Slicing a valley into transverse oscillators

A particle in two dimensions has H = −∇² + V with V = x⁴/2 − x + 16(y − x²)² (ħ²/2m = 1). E₀ is its lowest energy. Bound E₀ from below by solving for y at fixed x, and from above by a trial state.

Bounds are rounded outwards (lower ones down, upper ones up). Gaps and percentages come from the rounded numbers as printed.

At fixed x the y oscillator has energy at least 4. So E₀ is at least the lowest level of a particle on the line, for which now V = x⁴/2 − x + 4. For real W(x), integrating ‖ψ′ + Wψ‖² by parts gives H = A†A + U, with A = d/dx + W and U = V + W′ − W². As A†A ≥ 0, E₀ ≥ inf U, and a number lies under U if the difference can be written with no negative term.

With W = ax², U = (1/2 − a²)x⁴ + (2a − 1)x + 4, and inf U is largest near a = 0.500. For W = x²/2,
  W′ = x and W² = x⁴/4
  U = x⁴/4 + 4
  U − 4 = x⁴/4 ≥ 0
so E₀ ≥ 4.

With W = bx + a, U = x⁴/2 − b²x² − (2ab + 1)x − a² + b + 4, and inf U is largest near a = −0.537 and b = 0.932. For W = x − 1/2,
  W′ = 1 and W² = x² − x + 1/4
  U = x⁴/2 − x² + 19/4
  U − 17/4 = x⁴/2 − x² + 1/2 = (1/2)(x² − 1)² ≥ 0
so E₀ ≥ 17/4 = 4.25.

With W = kx² + bx + a, U = (1/2 − k²)x⁴ − 2bkx³ − (2ak + b²)x² + (−2ab + 2k − 1)x − a² + b + 4, and inf U is largest near a = −0.407, b = 0.714 and k = 0.318. For W = x²/3 + 2x/3 − 1/3,
  W′ = 2x/3 + 2/3 and W² = x⁴/9 + 4x³/9 + 2x²/9 − 4x/9 + 1/9
  U = 7x⁴/18 − 4x³/9 − 2x²/9 + x/9 + 41/9
  U − 35/8 = 7x⁴/18 − 4x³/9 − 2x²/9 + x/9 + 13/72 = (7/18)(x² − 4x/7 − 1/2)² + (5/126)(x − 7/5)² + 1/180 ≥ 0
so E₀ ≥ 35/8 > 4.37.

Upper bound, in the plane. Under ψ², let x and y − κx² be independent Gaussians with variances α and β, and means x₀ and 0. The Gaussian has ⟨H⟩ = 1/(4α) + 1/(4β) + κ²(x₀² + α)/β + x₀⁴/2 + 3x₀²α + 3α²/2 − x₀ + 16β + (1 − κ)²(16x₀⁴ + 96x₀²α + 48α²), and α = 1/5, β = 3/20, κ = 3/5 and x₀ = 1/10 give E₀ ≤ 5/4 + 5/3 + 63/125 − 679/20000 + 12/5 + 5284/15625 < 6.13.

So 4.37 ≤ E₀ ≤ 6.13, a gap of 27% of the zero-point energy (6.50). Numerically (uncertified) E₀ ≈ 5.901. On the same scale the lower bounds 4.00, 4.25 and 4.37 miss it by 29%, 25% and 24%, and the upper by 3.5%. The problem on the line has its level near 4.639, so slicing causes 82% of the best lower bound's miss.